Cutting a 12-site piece of the triangular lattice into fragments: lower bounds in the Hubbard model

The sites, with one orbital each, lie on a triangular grid:

 1   2   3   4
   5   6   7   8   9
    10  11      12

The 21 nearest-neighbour bonds are 1–2–3–4, 5–6–7–8–9, 10–11, 1–5, 2–5, 2–6, 3–6, 3–7, 4–7, 4–8, 5–10, 6–10, 6–11, 7–11, 8–12 and 9–12. The Hamiltonian is H = −t Σ hᵢⱼ + U Σ nᵢ↑nᵢ↓, where hᵢⱼ = Σσ (c†ᵢσ cⱼσ + h.c.) hops along a bond. Here t = −1 and U = 8, so energies are in units of |t|.

We bound E₀, the lowest energy of this finite lattice model with 10 electrons, using interacting pieces of at most four sites.

Bounds are rounded outwards (lower ones down, upper ones up, after a tiny safety margin that can shift even round values), unless marked “about”. Gaps and percentages come from the printed numbers.

From above, the best determinant found, which breaks spin symmetry with |n↑ − n↓| up to 0.94, gives −7.238 and a Lanczos vector of spin 1 over 627,264 determinants gives E₀ ≤ −8.608, with a hopping energy of −11.0. For a lower bound, put xᵢ = nᵢ − 1 and qᵢ = xᵢ²/2. Since Σxᵢ = −2, the on-site terms equal 8Σqᵢ − 8, and any multiple μ(Σxᵢ + 2) can be subtracted. If H is cut into pieces, E₀ is at least the sum of their lowest eigenvalues, each taken over all electron numbers N and spins S (Anderson's bound).

Start with the bonds. Each term is shared equally among those of the 21 pieces that contain it. Here μ = −4.2, which leaves a constant of 0.4. Like pieces share a row.

piece | how many | N, S | energy ≥
h₁₂ + 4q₁ + 2q₂ + 2.1x₁ + 1.05x₂ | 4 | 1, 1/2 | −1.076
h₂₃ + 2(q₂ + q₃) + 1.05(x₂ + x₃) | 2 | 2, 0 | −1.237
h₂₆ + 2q₂ + (4/3)q₆ + 1.05x₂ + 0.7x₆ | 3 | 2, 0 | −1.346
h₃₄ + 2q₃ + (8/3)q₄ + 1.05x₃ + 1.4x₄ | 3 | 2, 0 | −1.158
h₃₇ + 2q₃ + 1.6q₇ + 1.05x₃ + 0.84x₇ | 2 | 2, 0 | −1.298
h₄₇ + (8/3)q₄ + 1.6q₇ + 1.4x₄ + 0.84x₇ | 2 | 2, 0 | −1.226
h₆₇ + (4/3)q₆ + 1.6q₇ + 0.7x₆ + 0.84x₇ | 1 | 2, 0 | −1.400
h₆,₁₀ + (4/3)q₆ + (8/3)q₁₀ + 0.7x₆ + 1.4x₁₀ | 2 | 2, 0 | −1.279
h₉,₁₂ + 4(q₉ + q₁₂) + 2.1(x₉ + x₁₂) | 1 | 1, 1/2 | −1.101
h₁₀,₁₁ + (8/3)(q₁₀ + q₁₁) + 1.4(x₁₀ + x₁₁) | 1 | 2, 0 | −1.071

So E₀ ≥ 0.4 − 4×1.076 − 2×1.237 − 3×1.346 − 3×1.158 − 2×1.298 − 2×1.226 − 1.400 − 2×1.279 − 1.101 − 1.071 = −25.068. The pieces' ground states disagree: ⟨q₅⟩ is 0.126 in {5, 10} but 0.244 in {1, 5} (the symmetry-averaged trial state has 0.125). Moving a little of a term to the piece where it contributes the higher energy raises the sum.

The next table tunes the shares, then adds a free-electron piece that spans the whole graph (its minimum is −Σ|one-electron levels|), and then lets overlapping pieces trade terms Sᵢ·Sⱼ, xᵢxⱼ and longer hops that cancel in the sum. Each entry has its own tuned μ.

pieces | how many | sites in each | equal | tuned | free piece | trades | gap/hopping energy | seconds
bonds | 21 | 2 | −25.05 | −24.59 | −14.72 | −14.72 | 56% | 2.4
connected triples | 41 | 3 | −17.36 | −11.91 | −11.83 | −11.77 | 29% | 18
triangles | 10 | 3 | −12.84 | −11.91 | −11.83 | −11.79 | 29% | 1.5
fused triangles (joined in pairs where they share a bond) | 10 | 3–4 | −11.84 | −10.87 | −10.87 | −10.63 | 18% | 3.6

For the fused triangles, the three steps remove 30%, 0% and 7% of the equal shares' gap. Without the free piece, the tuned bonds do worse than simply dropping U, which gives about −16.28.

Here is a whole certificate on the fused triangles, with the shares from the column “tuned” rounded. Here μ = −2.55, which leaves a constant of −2.9. One piece is left with no terms. A piece's slack is its mean in the trial state less its bound.

piece | copies | N, S | energy ≥ | slack
h₁₂ + h₁₅ + 0.9h₂₅ + 0.25(h₂₆ + h₅₆) + 8q₁ + 4.05q₂ + 3.75q₅ + 0.35q₆ + 2.55x₁ + 1.25x₂ + 1.2x₅ − 0.05x₆ | 1 | 3, 1/2 | −1.175 | 0.235
0.15h₂₃ + 0.05(h₂₅ + h₅₆) + 0.1(h₂₆ + h₃₆) + 0.7q₂ + 0.55q₃ + 0.1q₅ + 0.3q₆ + 0.2x₂ + 0.15x₃ + 0.1x₆ | 1 | 4, 0 | −0.202 | 0.087
0.85(h₂₃ + h₃₆) + 0.6h₂₆ + 0.25(h₃₇ + h₆₇) + 3.25q₂ + 4.1q₃ + 2.55q₆ + 0.35q₇ + 1.1x₂ + 1.3x₃ + 0.9x₆ + 0.05x₇ | 1 | 4, 0 | −1.188 | 0.435
0.05(h₂₅ + h₂₆) + 0.15h₅₆ + 0.1(h₅,₁₀ + h₆,₁₀) + 0.8q₅ + 0.5(q₆ + q₁₀) + 0.3x₅ + 0.2(x₆ + x₁₀) | 1 | 3, 1/2 | −0.209 | 0.077
h₃₄ + h₄₇ + h₄₈ + h₇₈ + 0.7h₃₇ + 3.35q₃ + 8q₄ + 3.8q₇ + 3.7q₈ + 1.05x₃ + 2.55x₄ + 1.45x₇ + 0.85x₈ | 1 | 4, 0 | −1.922 | 0.585
0.05(h₃₆ + h₃₇) + 0.3h₆₇ + 0.15h₆,₁₁ + 0.2h₇,₁₁ + 1.1q₆ + 1.15q₇ + 0.8q₁₁ + 0.05x₃ + 0.4x₆ + 0.35(x₇ + x₁₁) | 1 | 3, 1/2 | −0.378 | 0.181
0.55h₅₆ + 0.9h₅,₁₀ + 0.65h₆,₁₀ + 0.25h₆,₁₁ + 0.45h₁₀,₁₁ + 3.35q₅ + 1.6q₆ + 5.5q₁₀ + 1.4q₁₁ + 1.05x₅ + 0.45x₆ + 1.8x₁₀ + 0.3x₁₁ | 1 | 3, 1/2 | −1.067 | 0.309
0.45h₆₇ + 0.25h₆,₁₀ + 0.6h₆,₁₁ + 0.8h₇,₁₁ + 0.55h₁₀,₁₁ + 1.6q₆ + 2.7q₇ + 2q₁₀ + 5.8q₁₁ + 0.55(x₆ + x₁₀) + 0.7x₇ + 1.9x₁₁ | 1 | 3, 1/2 | −0.972 | 0.372
h₈₉ + h₈,₁₂ + h₉,₁₂ + 4.3q₈ + 8(q₉ + q₁₂) + 1.7x₈ + 2.55(x₉ + x₁₂) | 1 | 2, 1 | −0.965 | 0.089

So E₀ ≥ −2.9 − 1.175 − 0.202 − 1.188 − 0.209 − 1.922 − 0.378 − 1.067 − 0.972 − 0.965 = −10.978. The slacks add up to 2.370, which is this certificate's gap, and 25% of that lies in the piece on {3, 4, 7, 8}. The best entry in the table of all the cuts gives −10.63 ≤ E₀ ≤ −8.608.